Local energies of the transverse-field Ising chain with second-neighbour bonds

Each site n ∈ ℤ has a spin ½, with Pauli matrices Xₙ, Yₙ, Zₙ, and

H = Σₙ [−ZₙZₙ₊₁ − ZₙZₙ₊₂ − 1.5 Xₙ].

Bound the ground-state energy per site, e, by Barta's inequality with Jastrow functions.

Bounds are rounded outwards (lower ones down, upper ones and ⟨H⟩ up). Gaps come from the printed bounds.

No off-diagonal element in the z basis is positive. The ground state is then nonnegative, so for any ψ > 0, e is an average of the local energy Hψ/ψ per site over configurations, and at least its minimum.

For ψ = 1 the local energy is −3.5 on the repeated pattern ↑, −1.5 on ↑↓, −5/6 on ↑↑↓ and −0.5 on ↑↑↓↓, and a search of all patterns finds nothing lower than −3.5.

For ψ = Πₙ u^((1/2) ZₙZₙ₊₁), lowering Zₙ multiplies ψ by u^(−Zₙ₋₁ − Zₙ₊₁) (with the values before the move).

pattern | local energy | at u = 4/3
↑ | −2 − 1.5u⁻² | −2.84375
↑↓ | −1.5u² | −2.6667
↑↑↓ | −1/3 − 0.5u² | −1.2222
↑↑↑↓ | −0.75 − 0.375(u⁻² + u²) | −1.6276

Each piece of the local energy depends on at most three consecutive spins, so a configuration is a path through overlapping words, and the lowest is a cycle. The table shows a few, including the lowest from a search of them all, the pattern ↑, so e ≥ −2.84375. In units of 1/96, the pieces that depend on a word's last spin and on none later add up to −273 on ↑↑↑, 48 on ↑↑↓, −256 on ↑↓↑, −144 on ↑↓↓, −144 on ↓↑↑, −256 on ↓↑↓, 48 on ↓↓↑, −273 on ↓↓↓. Each is at least −273.

For ψ = Πₙ u^((1/2) (ZₙZₙ₊₁ + ZₙZₙ₊₂)), lowering Zₙ multiplies ψ by u^(−Zₙ₋₂ − Zₙ₋₁ − Zₙ₊₁ − Zₙ₊₂).

pattern | local energy | at u = 7/5
↑ | −2 − 1.5u⁻⁴ | −2.3905
↑↓ | −1.5 | −1.5000
↑↑↓ | −1/3 − 0.5u⁴ | −2.2541
↑↑↑↓ | −0.375 − 0.75u⁻² − 0.375u⁴ | −2.1983

With words of five spins, the search finds no cycle below the pattern ↑, so e ≥ −2.3905.

For ψ = Πₙ u^((1/2) ZₙZₙ₊₁) v^((1/2) ZₙZₙ₊₂) w^((1/2) ZₙZₙ₊₃) t^((1/2) ZₙZₙ₊₄), lowering Zₙ multiplies ψ by u^(−Zₙ₋₁ − Zₙ₊₁) v^(−Zₙ₋₂ − Zₙ₊₂) w^(−Zₙ₋₃ − Zₙ₊₃) t^(−Zₙ₋₄ − Zₙ₊₄).

pattern | local energy | at u = 9/7, v = 16/13, w = 7/6, t = 15/13
↑ | −2 − 1.5u⁻²v⁻²w⁻²t⁻² | −2.3306
↑↓ | −1.5u²v⁻²w²t⁻² | −1.6735
↑↑↓ | 2/3 − w⁻² − 0.5u²v²w⁻²t² | −1.2927
↑↑↑↓ | −0.375(u⁻²v²w⁻²t⁻² + u²v²w²t⁻²) − 0.75v⁻²t⁻² | −1.5215
↑↑↑↑↓ | −0.4 − 0.6(u⁻²t⁻² + v⁻²w⁻²) − 0.3u²v²w²t² | −2.3249
↑↑↑↑↓↓↓ | −5/7 − (3/7)(u⁻²w²t² + w²t²) − (3/14)u⁻²v²w²t² | −2.3166

With words of nine spins, the search finds no cycle below the pattern ↑, so e ≥ −2.3306.

A matrix-product state of bond dimension 16 gives e ≤ −2.2850. Each row below optimizes one factor for every product of z components of its type and of even degree. The factors printed above were simplified, so a row of the same type can do better. A gap is the distance to −2.2850 as a fraction of |e| ≈ 2.2850.

products | factors | e ≥ | gap | some lowest patterns | ⟨H⟩ in ψ | time
pairs, distance ≤ 1 | 1 | −2.803 | 23% | ↑, ↑↓ | −1.756 | 0.01 s
pairs, distance ≤ 2 | 2 | −2.369 | 3.7% | ↑, ↑↑↓, ↑↓↓ | −2.093 | 0.01 s
pairs, distance ≤ 3 | 3 | −2.341 | 2.5% | ↑, ↑↓, ↑↑↑↓ | −2.135 | 0.01 s
pairs, distance ≤ 4 | 4 | −2.330 | 2.0% | ↑, ↑↑↑↑↓, ↑↑↑↑↓↓↓ | −2.160 | 0.02 s
pairs, distance ≤ 5 | 5 | −2.324 | 1.7% | ↑, ↓, ↑↑↑↑↑↓ | −2.174 | 0.04 s
pairs, distance ≤ 6 | 6 | −2.321 | 1.6% | ↑, ↓, ↑↓↓↓↓↓↓ | not computed | 0.1 s
degree ≤ 4, distance ≤ 5 | 15 | −2.29391 | 0.39% | ↑, ↓, ↑↓ | −2.234 | 0.2 s
degree ≤ 4, distance ≤ 6 | 26 | −2.2913 | 0.28% | ↑, ↓, ↑↑↑↑↑↑↓ | not computed | 0.9 s

So local energies and that state give −2.2913 ≤ e ≤ −2.2850. The lower bound comes from the optimized factors of the row “degree ≤ 4, distance ≤ 6”, by a separate certificate that is not printed. For comparison, locally translation-invariant density matrices on six spins give e ≥ −2.2922 (0.1 s).